Stretching zero-point energy of HCCCCCCH

Consider the 7 bonds of HCCCCCCH, leaving out all other motion: 1 and 2 are C–C (1.220 Å, a = 1.89 Å⁻¹); 3 and 4 are C–C (1.364 Å, a = 1.84 Å⁻¹); 5 is C–C (1.228 Å, a = 1.9 Å⁻¹); 6 and 7 are C–H (1.074 Å, a = 1.87 Å⁻¹). With Δrᵢ a bond's extension and aᵢ its Morse parameter, let xᵢ = aᵢΔrᵢ ∈ ℝ, pᵢ = −i∂/∂xᵢ and yᵢ = 1 − exp(−xᵢ). Wilson's kinetic matrix and B3LYP/def2-SVP force constants, rounded and without couplings under 0.4%, give symmetric matrices g and f. In cm⁻¹, H = p·gp + y·fy, with

p·gp = 10(p₁² + p₂²) + 9.51(p₃² + p₄²) + 10.1p₅² + 63.4(p₆² + p₇²) − 9.8(p₁p₃ + p₂p₄ + p₃p₅ + p₄p₅) − 9.9(p₁p₆ + p₂p₇),
y·fy = 115000(y₁² + y₂²) + 59200(y₃² + y₄²) + 109000y₅² + 46300(y₆² + y₇²) − 1000y₁y₂ + 12000(y₁y₃ + y₂y₄) + 1900(y₁y₄ + y₂y₃) − 5800(y₁y₅ + y₂y₅) − 1300(y₁y₆ + y₂y₇) − 3000y₃y₄ + 11000(y₃y₅ + y₄y₅).

Bound its lowest eigenvalue E. All claims are about this model, not about experiment.

Bounds, including any figure marked "at least", are rounded outwards (lower ones down, upper ones up); within lower bounds, ε and d·η/2 are rounded up. The percentages below come from the printed numbers.

Uncoupled, each bond would be a Morse oscillator with energy √(gᵢᵢfᵢᵢ) − gᵢᵢ/4, in all 2·1069.881 + 2·747.950 + 1046.713 + 2·1697.457 = 8077.289. Since |2gᵢⱼpᵢpⱼ| ≤ ε(gᵢᵢpᵢ² + gⱼⱼpⱼ²) for ε = |gᵢⱼ|/√(gᵢᵢgⱼⱼ), and likewise for f, paying for the cross terms leaves the shares (0.3, 0.3, −0.003, −0.003, 0, 0.803, 0.803) of the gᵢᵢ and (0.875, 0.875, 0.82, 0.82, 0.81, 0.991, 0.991) of the fᵢᵢ. With a share that is negative, this way of separating the bonds gives no useful bound.

Completing a square with any vector field F(x) gives p·gp ≥ div F − F·g⁻¹F. Take F = N(y − η) for a matrix N with diagonal d, so that div F = Σdᵢ(1 − yᵢ), and put η = f⁻¹d/2. What remains is a quadratic form, and

E ≥ tr N − d·η/2 whenever f − Nᵀg⁻¹N ⪰ 0.

For N = diag(489.5, 489.5, 191.5, 191.5, 278.1, 1511.5, 1511.5) that matrix has the pivots 71900, 70500, 46800, 45200, 69700, 3650, 4.84, and E ≥ 4663.1 − 26.21. The choice N = √(gf) makes the matrix vanish. Its trace is half the sum of the harmonic frequencies 638.1, 1216.9, 2110.3, 2224.8, 2307.0, 3472.7, 3473.8, which before their rounding is at least 7721.86. It has d = (1028.00, 1028.00, 638.60, 638.60, 971.80, 1708.43, 1708.43) and η = (0.00442, 0.00442, 0.00460, 0.00460, 0.00423, 0.0185, 0.0185), whose unrounded values give d·η/2 ≤ 41.17.

From above, take the product of exp(−bᵢ(1 − mᵢ)xᵢ + bᵢyᵢ), with b = (107.2, 107.2, 78.9, 78.9, 103.9, 27.02, 27.02) and means ⟨y⟩ = m = (0.00457, 0.00457, 0.00552, 0.00552, 0.0045, 0.0186, 0.0186). Its energy is 4016.84 (kinetic) + 4017.89 (variances) + 43.33 (m·fm). Ritz's method multiplies it by polynomials in y. Each distance below is to the best opposite bound, 7680.69 or 7683.6, relative to the anharmonic correction 41.17.

method | bound | distance | time
N diagonal | ≥ 4636.89 | 7400% | 20 ms
N on bonds that meet (19 entries) | ≥ 7369.7 | 762% | 50 ms
N full (49 entries) | ≥ 7680.69 | 7.1% | 40 ms
degree 0 (1 function) | ≤ 8078.1 | 965% | 40 ms
degree 2 (36 functions) | ≤ 7764.0 | 202% | 50 ms
degree 4 (330 functions) | ≤ 7703.1 | 54% | 60 ms
degree 6 (1716 functions) | ≤ 7687.9 | 18% | 100 ms
degree 8 (6435 functions) | ≤ 7683.6 | 7.1% | 300 ms

So 7680.69 ≤ E ≤ 7683.6 for HCCCCCCH, and the uncoupled value is too high by at least 390.

Forcing some entries of N to zero, and maximizing its trace again, shows what the 5 kinds of pair with the largest |NᵢⱼNⱼᵢ| are worth; the loss is the fall in the lower bound. Couplings are relative to the geometric mean of the diagonal, and the correlation of the y's is the Ritz state's.

pairs | bonds | in g | in f | correlation | loss
(3,5) (4,5) | C–C, C–C | −0.500 | 0.068 | −0.336 | 610
(1,3) (2,4) | C–C, C–C | −0.502 | 0.073 | −0.325 | 780
(1,6) (2,7) | C–C, C–H | −0.197 | −0.009 | −0.095 | 460
(3,4) | C–C, C–C | 0 | −0.025 | −0.045 | 64
(1,5) (2,5) | C–C, C–C | 0 | −0.026 | −0.004 | 95

For other masses, recalculate the full N, and the Ritz value at degree 8 with b and m adapted to the new g. A deuteron on bond 6 makes g₆₆ = 34.18 and 7221.7 ≤ E ≤ 7224.8.

Gaps and ratios use the printed bounds unless stated. Intermediate decimals and uncertified values are each rounded from full precision. The final lower bound is that of the full N, kept to eight decimals.